Certified bond orders and spin densities of a C₁₂H₁₂ anion with one square in the Pariser–Parr–Pople model

The neutral parent is C₁₂H₁₂, with the SMILES C=CC1=C(C=C)C(C=C)=C1C=C. Its 12 carbons, numbered in that order, have one π orbital each, and the 12 bonds are 1–2–3–4–5–6, 7–8–9, 10–11–12, 3–10, 4–7 and 7–10. The Hamiltonian is H = −Σ tᵢⱼhᵢⱼ + U Σ nᵢ↑nᵢ↓ + Σ Vᵢⱼ(nᵢ − 1)(nⱼ − 1), where hᵢⱼ = Σσ (c†ᵢσ cⱼσ + h.c.) hops along a bond. The hopping tᵢⱼ is 2.6 eV on 1–2, 5–6, 8–9 and 11–12, 2.2 eV on 2–3, 4–5, 7–8 and 10–11, and 2.4 eV on the other bonds, with U = 11.13 eV. The geometry is idealized as flat, with bonds of 1.4 Å, regular rings, radial bonds from the rings and 120° angles in the chains; 1–2–3–4, 7–4–5–6, 10–7–8–9 and 3–10–11–12 are trans. The last sum has each pair of atoms once. At r Å apart, Vᵢⱼ is the Mataga–Nishimoto form U/(1 + Ur/14.4) rounded to 0.01 eV, which at the shortest distances gives 5.35 eV at 1.40 Å, 4.40 eV at 1.98 Å and 3.87 eV at 2.425 Å.

Consider the lowest state of this finite lattice model with 13 π electrons and total spin S = Sᶻ = 1/2, or the equal mixture if there are several. We bound its expectation values of 11 local operators X, such as h₁₂, Sᶻ₃, n₂↑n₂↓ and S₁·S₂. A bond's order is ⟨hᵢⱼ⟩/2.

Bounds are rounded outwards (lower ones down, upper ones up, after a tiny safety margin that can shift even round values). Ratios and percentages come from the printed numbers.

The Hückel levels are ±5.835, ±3.406 (twice), ±2.932, ±1.897 and 0 (twice) eV, so 13 free electrons leave an open shell, with three in the two orbitals at 0 eV. A Lanczos vector of spin 1/2 over 731,808 determinants shows that the lowest doublet has ⟨H⟩ ≤ −12.5700 eV, against −9.9440 eV for the best determinant found, a correlation energy of 2.6260 eV. So that doublet's ⟨X⟩ lies between the least and greatest values over all moments that obey its ceiling on ⟨H⟩, make ⟨A†B⟩ a positive semidefinite matrix, and have ⟨A†Z⟩ = 0 for Z = Σnᵢ − 13 and the total Sᶻ − 1/2 and S⁺. They are also invariant under the four permutations of the atoms that preserve H. A and B run over 1, cᵢσ, nᵢ, nᵢ↑nᵢ↓, cᵢ↑cᵢ↓ and the spins Sᵢ and the families below, together with adjoints, spin-rotated images and i ↔ j.

level | added | moments | ⟨H⟩ ≥ | room under the ceiling | room/correlation energy | seconds for all X
1 | nᵢ↓cᵢ↑ on the 12 atoms | 336 | −16.7818 | 4.2118 | 160% | 5.9
2 | c†ᵢσ cⱼσ′ and cᵢσ cⱼσ′ on the 12 bonds | 900 | −15.0800 | 2.5100 | 96% | 67
3 | Sᶻᵢcⱼ↑ + S⁻ᵢcⱼ↓ on the 12 bonds; nᵢcⱼ↑ on the 12 bonds | 1805 | −13.9068 | 1.3368 | 51% | 250
4 | stationarity conditions, ⟨[H, A†B]⟩ = 0, true of any eigenstate, for A and B of the form cᵢ↑ or nᵢ↓cᵢ↑ | 1925 | −13.9061 | 1.3361 | 51% | 310

Each end of each interval on ⟨X⟩ has its own verified certificate.

X | level 1 | level 2 | level 3 | level 4 | symmetry-averaged trial state
h₁₂ | [0.63, 1.94] | [0.82, 1.87] | [1.006, 1.809] | [1.013, 1.790] | 1.560
h₂₃ | [0.06, 1.67] | [0.33, 1.50] | [0.469, 1.363] | [0.483, 1.357] | 0.838
h₃₄ | [0.18, 1.01] | [0.47, 1.01] | [0.554, 0.995] | [0.554, 0.995] | 0.859
h₁₂ − h₂₃ | [−0.86, 1.73] | [−0.53, 1.42] | [−0.258, 1.263] | [−0.245, 1.229] | 0.722
Sᶻ₁ | [−0.24, 0.29] | [−0.17, 0.28] | [−0.141, 0.255] | [−0.090, 0.219] | 0.062
Sᶻ₂ | [−0.23, 0.28] | [−0.18, 0.24] | [−0.157, 0.201] | [−0.122, 0.139] | −0.026
Sᶻ₃ | [−0.23, 0.28] | [−0.13, 0.22] | [−0.095, 0.197] | [−0.075, 0.180] | 0.089
n₂↑n₂↓ | [0.01, 0.51] | [0.03, 0.42] | [0.061, 0.341] | [0.093, 0.285] | 0.171
n₃↑n₃↓ | [0.01, 0.49] | [0.04, 0.39] | [0.093, 0.346] | [0.110, 0.327] | 0.247
S₁·S₂ | [−0.68, 0.68] | [−0.60, −0.11] | [−0.553, −0.201] | [−0.549, −0.203] | −0.428
S₃·S₄ | [−0.71, 0.71] | [−0.50, 0.08] | [−0.356, 0.038] | [−0.355, 0.038] | −0.115

No level proves that bond 1–2 has a higher order than 2–3 or that the spin density on atom 2 is negative, as in the trial state. Subtracting level 4's intervals of h₁₂ and h₂₃ would give [−0.344, 1.307], 1.12 times as wide as bounding the difference itself. Stationarity narrows the intervals by 0% for h₃₄ up to 31% for n₂↑n₂↓.

A worse trial state raises the ceiling. At level 3 the interval for h₂₃ then grows like this:

ceiling raised by | room | interval | width/√room
0 | 1.3368 | [0.469, 1.363] | 0.77
1 | 2.3368 | [0.310, 1.484] | 0.77
4 | 5.3368 | [−0.055, 1.703] | 0.76
20 | 21.3368 | [−1.188, 2.001] | 0.69

From the first row to the third, the width goes as the room to the power 0.49, near the ½ expected if the least energy at fixed ⟨X⟩ is quadratic in ⟨X⟩.